When does the well 1/(1 + r)⁶ first bind in the s wave? Pointwise and averaged bounds

Take H = −∇² − g v(r) (ħ = 1, mass ½) in the continuum in three dimensions, with v(r) = 1/(1 + r)⁶. Bound states with ℓ = 0 appear at g = g₁, g₂, …. Write the radial function at zero energy as f/r, and bound g₁ by iterating from f₀ = 1 − 1/(1 + r)². Compare the start 1 − 1/(1 + r)³, and the case of v multiplied by 1/(1 + r)².

Bounds are rounded outwards (lower ones down, upper ones up), and Temple's parameter ρ is rounded down. Errors and gaps come from the printed numbers.

Let h = Gf be the bounded solution of −h″ = v f with h(0) = 0. G has a positive kernel and eigenvalues 1/gⱼ, so g₁ lies between the extremes of f/Gf for any positive f (Collatz–Wielandt). Put fₙ₊₁ = Gfₙ and y = 1 + r.

v f₀ = 1/y⁶ − 1/y⁸
f₁ = 11/420 − 1/(20y⁴) + 1/(42y⁶)
f₀/f₁ has an interior minimum just above 29.94 at r ≈ 0.35, and has its maximum 1/(11/420) = 420/11 ≈ 38.182 at r = ∞.
v f₁ = 11/(420y⁶) − 1/(20y¹⁰) + 1/(42y¹²)
f₂ = 461/554400 − 11/(8400y⁴) + 1/(1440y⁸) − 1/(4620y¹⁰)
f₁/f₂ has an interior minimum just above 30.77 at r ≈ 0.26, and has its maximum (11/420)/(461/554400) = 14520/461 ≈ 31.497 at r = ∞.
v f₂ = 461/(554400y⁶) − 11/(8400y¹⁰) + 1/(1440y¹⁴) − 1/(4620y¹⁶)
f₃ = 9017/336336000 − 461/(11088000y⁴) + 11/(604800y⁸) − 1/(224640y¹²) + 1/(970200y¹⁴)
f₂/f₃ has an interior minimum just above 30.89 at r ≈ 0.085, and has its maximum (461/554400)/(9017/336336000) = 839020/27051 ≈ 31.016 at r = ∞.

G is symmetric, so aᵢ₊ⱼ = ∫₀^∞ v fᵢ fⱼ dr depends only on i + j, and each aₖ/aₖ₊₁ is a Rayleigh quotient above g₁.
a₀ = 1/5 − 2/7 + 1/9 = 8/315 ≈ 0.02539683
a₁ = 11/2100 − 11/2940 − 1/180 + 31/4620 − 1/546 = 1292/1576575 ≈ 0.0008194980, a₀/a₁ = 10010/323 ≈ 30.99071
a₂ = 461/2772000 − 461/3880800 − 11/75600 + 1/8400 + 1/18720 − 101/1663200 + 1/78540 = 968/36547875 ≈ 0.00002648581, a₁/a₂ = 82365/2662 ≈ 30.94102
a₃ ≈ 8.5618702×10⁻⁷, a₂/a₃ = 9736265/314737 ≈ 30.93461
a₄ ≈ 2.7678235×10⁻⁸, a₃/a₄ ≈ 30.93358

Temple's inequality needs a number ρ ≤ g₂. Here Tr G = ∫ r v dr = 1/20 = 0.05, so g₁ ≤ a₁/a₂ ≤ 30.95 gives g₂ ≥ 1/(1/20 − 1/30.95) ≥ 56.5. With ρ = 56.5, g₁ ≥ (ρaₖ₊₁ − aₖ)/(ρaₖ₊₂ − aₖ₊₁) if the numerator is positive, and k = 0 gives about 0.0209048/0.000676950. The row for fₙ gives the extremes of fₙ₋₁/fₙ, and then Temple's lower and Rayleigh's upper bound from the unrounded moments up to a₂ₙ, each pair with its relative gap.

iterate | least ratio | greatest | gap/g₁ | Temple | Rayleigh | gap/g₁
f₁ | 29.94 | 38.2 | 27% | 30.880 | 30.9411 | 0.20%
f₂ | 30.77 | 31.50 | 2.4% | 30.93234 | 30.93359 | 0.0040%
f₃ | 30.890 | 31.017 | 0.41% | 30.933310 | 30.933357 | 0.00015%

A validated node count gives 30.9333461 < g₁ < 30.9333462, and g₂ ≈ 139.5. Measured from the middle of that interval, the last step divided the least ratio's error by 3.8 and Rayleigh's by 22. Knowing g₂ ≥ 139 would raise Temple's bound at f₂ to 30.933292, and cut its error from 0.0033% to 0.00018%.

Starting instead from f₀ = 1 − 1/(1 + r)³:
v f₀ = 1/y⁶ − 1/y⁹
f₁ = 9/280 − 1/(20y⁴) + 1/(56y⁷)
f₀/f₁ has an interior minimum just above 29.94 at r ≈ 0.77, and has its maximum, from the slopes, 3/(3/40) = 40 at r = 0.
v f₁ = 9/(280y⁶) − 1/(20y¹⁰) + 1/(56y¹³)
f₂ = 83/79200 − 9/(5600y⁴) + 1/(1440y⁸) − 1/(7392y¹¹)
f₁/f₂ has an interior minimum just above 30.66 at r ≈ 1.8, and has its maximum, from the slopes, (3/40)/(17/7200) = 540/17 ≈ 31.765 at r = 0.
a₀ = 1/5 − 1/4 + 1/11 = 9/220 ≈ 0.04090909
a₁ = 9/1400 − 9/2240 − 1/180 + 19/3360 − 1/840 = 19/14400 ≈ 0.001319444, a₀/a₁ = 6480/209 ≈ 31.00478
a₂ = 83/396000 − 83/633600 − 1/5600 + 3/22400 + 1/18720 − 23/443520 + 1/140448 = 337/7904000 ≈ 0.00004263664, a₁/a₂ = 93860/3033 ≈ 30.94626
So a₁/a₂ gives g₁ ≤ 30.947, an error of 0.044% instead of 0.025%, and f₁/f₂ lies between 30.66 and 31.77, a gap of 3.6% instead of 2.4%.

For v multiplied by 1/(1 + r)², from f₀ = 1 − 1/(1 + r)²:
v f₀ = 1/y⁸ − 1/y¹⁰
f₁ = 5/504 − 1/(42y⁶) + 1/(72y⁸)
f₀/f₁ has an interior minimum just above 58.4 at r ≈ 0.13, and has its maximum 1/(5/504) = 504/5 = 100.8 at r = ∞.
v f₁ = 5/(504y⁸) − 1/(42y¹⁴) + 1/(72y¹⁶)
f₂ = 103/687960 − 5/(21168y⁶) + 1/(6552y¹²) − 1/(15120y¹⁴)
f₁/f₂ has an interior minimum just above 62 at r ≈ 0.015, and has its maximum (5/504)/(103/687960) = 6825/103 ≈ 66.262 at r = ∞.
a₀ = 1/7 − 2/9 + 1/11 = 8/693 ≈ 0.01154401
a₁ = 5/3528 − 5/4536 − 1/546 + 19/7560 − 1/1224 = 788/4385745 ≈ 0.0001796730, a₀/a₁ = 139230/2167 ≈ 64.25012
a₂ = 1336/473505669 ≈ 2.821508×10⁻⁶, a₁/a₂ = 1807869/28390 ≈ 63.67978
a₃ ≈ 4.437440×10⁻⁸, a₂/a₃ = 19832085/311903 ≈ 63.58414
a₄ ≈ 6.980866×10⁻¹⁰, a₃/a₄ ≈ 63.56575
Tr G = 1/42 ≈ 0.023810 and g₁ ≤ a₁/a₂ ≤ 63.68 allow ρ = 123. Temple's quotient at f₂ is about (2.636543×10⁻⁶)/(4.149025×10⁻⁸), so the moments give 63.546 ≤ g₁ ≤ 63.5658, while f₁/f₂ lies between 62.0 and 66.3. These gaps are 0.031% and 6.8% of the node count's g₁ ≈ 63.56.